Intermediate Hamiltonians for the exponential-cosine screened Coulomb potential

In the continuum in three dimensions, H = −½∇² + V(r) in atomic units, with V(r) = −e^(−0.05r) cos(0.05r)/r. Bound the lowest level E with ℓ = 2, by splitting off a solvable Coulomb Hamiltonian H₀ and projecting the rest on N functions. Errors, in brackets, are relative to the binding energy.

Bounds are rounded outwards (lower ones down, upper ones up), and the Sturmians' κ and Z in the safe direction. Errors come from the printed numbers.

Write H = H₀ + W with W > 0. By Cauchy–Schwarz, W ≥ Σ|i⟩(B⁻¹)ᵢⱼ⟨j| for any N functions, where Bᵢⱼ = ⟨i|1/W|j⟩. Bazley takes H₀'s lowest eigenstates, so the levels are bounded below by those of an N×N matrix, but capped at the first level of H₀ that is left out. Ritz's upper bound uses ⟨i|W|j⟩ in place of B⁻¹. Integrals and eigenvalues are enclosed in interval arithmetic, and errors are measured from the middle of a validated node count's interval. The tables give that matrix's lowest eigenvalue, the cap, and the resulting bounds.

For ℓ = 2, −0.009554880 < E < −0.009554879. The base potential −1/r leaves W = 1/r − cos(0.05r)e^(−0.05r)/r. H₀'s levels begin −1/18, −1/32 and −0.02, and its first two reduced radial functions are r³e^(−r/3) and (1 − r/12)r³e^(−r/4). In the first, ⟨1/W⟩ ≈ 21.6763, whose inverse 0.0461333 replaces ⟨W⟩ ≈ 0.0462635. For N = 2, with normalized functions, B ≈ [[21.676294, −1.1188716], [−1.1188716, 26.039937]] and B⁻¹ ≈ [[0.046235892, 0.0019866418], [0.0019866418, 0.038487912]].
N | matrix's lowest | cap | lower | Ritz
1 | −0.009422 | −1/32 | −0.0313 (228%) | −0.00929 (2.8%)
2 | −0.009554692 | −0.02 | −0.0200 (109%) | −0.0095486 (0.066%)
3 | −0.009555367 | −1/72 | −0.01389 (45%) | −0.0095517 (0.033%)
4 | −0.009555482 | −1/98 | −0.01021 (6.9%) | −0.0095528 (0.022%)
6 | −0.009555479 | −1/162 | −0.00955548 (0.0063%) | −0.0095535 (0.014%)
The cap sets the lower bound on E at N = 1, 2, 3 and 4.

Bound Coulomb states are not complete, but the Sturmians Sₙ, which are r³ e^(−κr) times Laguerre polynomials orthonormal in the weight 1/r, are. With a base −Z/r, they make H₀ + ½κ² diagonal, with entries κ(n + 3) − Z for n = 0, 1, …. Projecting W on Sₙ/r then proves E ≥ −½κ² if that diagonal plus B⁻¹ is positive, and no omitted entry is negative. Any Z ≥ 1 keeps W positive, and Z is taken about as large as the omitted entries allow. The Ritz column uses its own κ, at which −½κ² is its result. For N = 1, κ = 0.25 and Z = 1 give the entries −0.25 and 0, and B⁻¹ ≈ 0.463151 lifts the first to 0.21. For N = 2, κ = 0.2 and Z = 1 give the entries −0.4, −0.2 and 0. Then B ≈ [[1.792389, 0.5865704], [0.5865704, 1.842133]], and the sum [[0.222815, −0.198316], [−0.198316, 0.405997]] has determinant 0.051.
N | κ | Z | lower | Sturmian Ritz | time
1 | 0.25 | 1 | −0.0313 (228%) | none found | 60 ms
2 | 0.2 | 1 | −0.0200 (109%) | none found | 0.2 s
3 | 0.167 | 1 | −0.01395 (46%) | none found | 0.3 s
4 | 0.1429 | 1 | −0.01022 (7.0%) | none found | 0.4 s
6 | 0.13854 | 1.24 | −0.009597 (0.44%) | −0.00915 (4.2%) | 0.8 s
From below, these Sturmians don't beat the best result with six bound states.